Anticommutation bounds for the Kitaev model in a field on a 16-site fragment of the honeycomb lattice

With Pauli matrices X, Y, Z on 16 sites, H is the sum of
XᵢXⱼ on i–j = 2–4, 3–7, 6–10, 8–12, 9–13, 15–16
2YᵢYⱼ on i–j = 1–2, 3–4, 5–6, 7–11, 8–9, 12–15, 13–14
3ZᵢZⱼ on i–j = 4–8, 5–9, 10–14, 11–12
−Zᵢ on every site
Bound its lowest eigenvalue E₀.

Bounds, including those on the stars' eigenvalues, are rounded outwards (lower ones down, upper ones up). Percentages come from the printed bounds.

The 33 terms alone give E₀ ≥ −22×1 − 7×2 − 4×3 = −48. If strings P anticommute in pairs, (Σ cP)² = Σ c². Split H into such groups, and add up their minima:
  X₂X₄ + 2Y₃Y₄ + 3Z₄Z₈ ≥ −√14
  X₃X₇ + 2Y₇Y₁₁ − Z₇ ≥ −√6
  X₆X₁₀ + 2Y₅Y₆ − Z₆ ≥ −√6
  X₈X₁₂ + 2Y₁₂Y₁₅ + 3Z₁₁Z₁₂ ≥ −√14
  X₉X₁₃ + 2Y₈Y₉ + 3Z₅Z₉ ≥ −√14
  X₁₅X₁₆ − Z₁₆ ≥ −√2
  2Y₁Y₂ − Z₁ ≥ −√5
  2Y₁₃Y₁₄ + 3Z₁₀Z₁₄ ≥ −√13
  the 12 terms left, one by one, ≥ −12
So E₀ ≥ −3×√14 − 2×√6 − √2 − √5 − √13 − 12×1 ≥ −35.380.

Halving some terms between two groups does better:
  0.5X₂X₄ + Y₁Y₂ − Z₂ ≥ −1.5
  0.5X₂X₄ + Y₃Y₄ + 3Z₄Z₈ ≥ −√10.25
  0.5X₃X₇ + Y₃Y₄ − Z₃ ≥ −1.5
  0.5X₃X₇ + Y₇Y₁₁ − Z₇ ≥ −1.5
  0.5X₆X₁₀ + Y₅Y₆ − Z₆ ≥ −1.5
  0.5X₆X₁₀ − Z₁₀ ≥ −√1.25
  0.5X₈X₁₂ + Y₈Y₉ − Z₈ ≥ −1.5
  0.5X₈X₁₂ + Y₁₂Y₁₅ + 3Z₁₁Z₁₂ ≥ −√10.25
  0.5X₉X₁₃ + Y₈Y₉ + 3Z₅Z₉ ≥ −√10.25
  0.5X₉X₁₃ + Y₁₃Y₁₄ − Z₁₃ ≥ −1.5
  0.5X₁₅X₁₆ + Y₁₂Y₁₅ − Z₁₅ ≥ −1.5
  0.5X₁₅X₁₆ − Z₁₆ ≥ −√1.25
  Y₁Y₂ − Z₁ ≥ −√2
  Y₅Y₆ − Z₅ ≥ −√2
  Y₇Y₁₁ − Z₁₁ ≥ −√2
  Y₁₃Y₁₄ + 3Z₁₀Z₁₄ ≥ −√10
  the 4 terms left, one by one, ≥ −4
So E₀ ≥ −7×1.5 − 3×√10.25 − 2×√1.25 − 3×√2 − √10 − 4×1 ≥ −33.746.

Or split H into stars, each with the field on a site and half of each of its bonds. Their lowest eigenvalues are at least −1.415 for {1}, −1.5 for {2,3,6,7,13,15}, −2.739 for {4,8,9,12}, −2.693 for {5,11,14}, −2.55 for {10} and −1.119 for {16}, so E₀ ≥ −33.119.

From above, take a stabilizer state with Z₁ = Z₂ = Z₃ = Z₄ = Z₅ = Z₆ = Z₇ = Z₁₁ = Z₁₃ = Z₁₄ = Z₁₅ = Z₁₆ = +1 and Z₄Z₈ = Z₅Z₉ = Z₁₀Z₁₄ = Z₁₁Z₁₂ = −1. Then Z₈ = Z₄Z₈·Z₄ = −1 (frustrated), Z₉ = Z₅Z₉·Z₅ = −1 (frustrated), Z₁₀ = Z₁₀Z₁₄·Z₁₄ = −1 (frustrated) and Z₁₂ = Z₁₁Z₁₂·Z₁₁ = −1 (frustrated). The other 13 terms average 0, as each anticommutes with one of these (X₂X₄ with Z₂, X₃X₇ with Z₃, X₆X₁₀ with Z₆, X₈X₁₂ with Z₄Z₈, X₉X₁₃ with Z₁₃, X₁₅X₁₆ with Z₁₅, Y₁Y₂ with Z₁, Y₃Y₄ with Z₃, …). So E₀ ≤ −4×3 − 12×1 + 4×1 = −20.

A Lanczos vector on 65,536 states certifies E₀ ≤ −24.89658. Relative to that upper bound, the groups are 36% off, the stars 33% and the stabilizer state 20%. A moment bound minimizes ⟨H⟩ requiring only ⟨O†O⟩ ≥ 0, for O in the span of 1 and:
  the 48 single Paulis (214 moments after symmetry): E₀ ≥ −33.377, 34% off
  the 33 terms, knowing only which anticommute (Lovász): E₀ ≥ −32.677, 31% off
  the terms, with their true products (501 moments, 0.1 s): E₀ ≥ −26.453, 6.3% off
  + all strings on a site or bond (2268 moments, 4 s): E₀ ≥ −25.332, 1.7% off
  + products of touching terms (2846 moments, 9 s): E₀ ≥ −25.008, 0.45% off

Uncertified means of each type of term:
term | Lovász | last relaxation | a ground state
XX | −0.308 | −0.289 | −0.264
YY | −0.479 | −0.552 | −0.538
ZZ | −0.888 | −0.753 | −0.770
Z | 0.841 | 0.406 | 0.409